Moments of a positive wave function for a sextic potential in three dimensions

(a) A particle in three dimensions has H = −∇² + V with V = 4r⁶ + 8r⁴ + 6r² (ħ²/2m = 1). E₀ is its lowest energy. Enclose E₀ by the method of Handy and Bessis, with no trial state.
(b) E₀ is its lowest energy with angular momentum ℓ = 1. The rest is as in (a).
(c) E₀ is its lowest energy with angular momentum ℓ = 3. The rest is as in (a).

Bounds are rounded outwards (lower ones down, upper ones up). Gaps and percentages come from the rounded numbers as printed.

(a) The ground state has no node, so work among radial states. Here ∇²ψ = ψ″ + 2ψ′/r, with weight r².

The lowest eigenfunction ψ is positive, so μₙ = (r²ⁿ e^(−r⁴/2 − r²), ψ) are moments of a positive measure; set μ₀ = 1. Moving H onto the test function gives Eμₙ = (H(r²ⁿ e^(−r⁴/2 − r²)), ψ), which fixes each next moment.

Eμ₀ = 6μ₀ + 12μ₁ gives μ₁ = (E − 6)/12. Now μ₁ ≥ 0, that is E ≥ 6.

Eμ₁ = −6μ₀ + 14μ₁ + 20μ₂ gives μ₂ = (E² − 20E + 156)/240. By Cauchy–Schwarz, μ₀μ₂ − μ₁² ≥ 0, that is 144 − E² ≥ 0. Its real zeros are near −12.0 and 12.000. It is negative for E ≥ 12.1, so E₀ < 12.1.

Eμ₂ = −20μ₁ + 22μ₂ + 28μ₃ gives μ₃ = (E³ − 42E² + 996E − 5832)/6720. By Cauchy–Schwarz, μ₁μ₃ − μ₂² ≥ 0, that is −E⁴ + 20E³ + 628E² − 7680E + 2304 ≥ 0. Its real zeros are near −22.7, 0.308, 10.2412 and 32.2. It is negative on [6, 10.24], so E₀ > 10.24.

So 10.24 ≤ E₀ ≤ 12.10, a gap of 17% of the zero-point energy. Numerically (uncertified) E₀ ≈ 10.700. On the same scale the lower bounds 6.00 and 10.24 miss it by 44% and 4.3%, and the upper by 13%.

(b) Writing ψ = rYf(r), with Y a spherical harmonic, makes f a radial function in 5 dimensions, with ∇²f = f″ + 4f′/r and weight r⁴.

The lowest eigenfunction f is positive, so μₙ = (r²ⁿ e^(−r⁴/2 − r²), f) are moments of a positive measure; set μ₀ = 1. Moving H onto the test function gives Eμₙ = (H(r²ⁿ e^(−r⁴/2 − r²)), f), which fixes each next moment.

Eμ₀ = 10μ₀ + 16μ₁ gives μ₁ = (E − 10)/16. Now μ₁ ≥ 0, that is E ≥ 10.

Eμ₁ = −10μ₀ + 18μ₁ + 24μ₂ gives μ₂ = (E² − 28E + 340)/384. By Cauchy–Schwarz, μ₀μ₂ − μ₁² ≥ 0, that is −E² + 4E + 380 ≥ 0. Its real zeros are near −17.6 and 21.596. It is negative for E ≥ 21.6, so E₀ < 21.6.

Eμ₂ = −28μ₁ + 26μ₂ + 32μ₃ gives μ₃ = (E³ − 54E² + 1740E − 15560)/12288. By Cauchy–Schwarz, μ₁μ₃ − μ₂² ≥ 0, that is −E⁴ + 32E³ + 984E² − 22720E + 4400 ≥ 0. Its real zeros are near −29.0, 0.195, 18.199 and 42.6. It is negative on [10, 18.1], so E₀ > 18.1.

So 18.1 ≤ E₀ ≤ 21.6, a gap of 18% of the height above the bottom of the well. Numerically (uncertified) E₀ ≈ 19.38. On the same scale the lower bounds 10.0 and 18.1 miss it by 48% and 6.6%, and the upper by 11%.

(c) Writing ψ = r³Yf(r), with Y a spherical harmonic, makes f a radial function in 9 dimensions, with ∇²f = f″ + 8f′/r and weight r⁸.

Eμ₀ = 18μ₀ + 24μ₁ gives μ₁ = (E − 18)/24. Now μ₁ ≥ 0, that is E ≥ 18.

Eμ₁ = −18μ₀ + 26μ₁ + 32μ₂ gives μ₂ = (E² − 44E + 900)/768. By Cauchy–Schwarz, μ₀μ₂ − μ₁² ≥ 0, that is −E² + 12E + 1404 ≥ 0. Its real zeros are near −31.9 and 43.947. It is negative for E ≥ 44, so E₀ < 44.

Eμ₂ = −44μ₁ + 34μ₂ + 40μ₃ gives μ₃ = (E³ − 78E² + 3804E − 55944)/30720. By Cauchy–Schwarz, μ₁μ₃ − μ₂² ≥ 0, that is −E⁴ + 56E³ + 2152E² − 101664E − 22032 ≥ 0. Its real zeros are near −44.3, −0.216, 35.523 and 65.0. It is negative on [18, 35.5], so E₀ > 35.5.

So 35.5 ≤ E₀ ≤ 44.0, a gap of 21% of the height above the bottom of the well. Numerically (uncertified) E₀ ≈ 39.63. On the same scale the lower bounds 18.0 and 35.5 miss it by 55% and 10%, and the upper by 11%.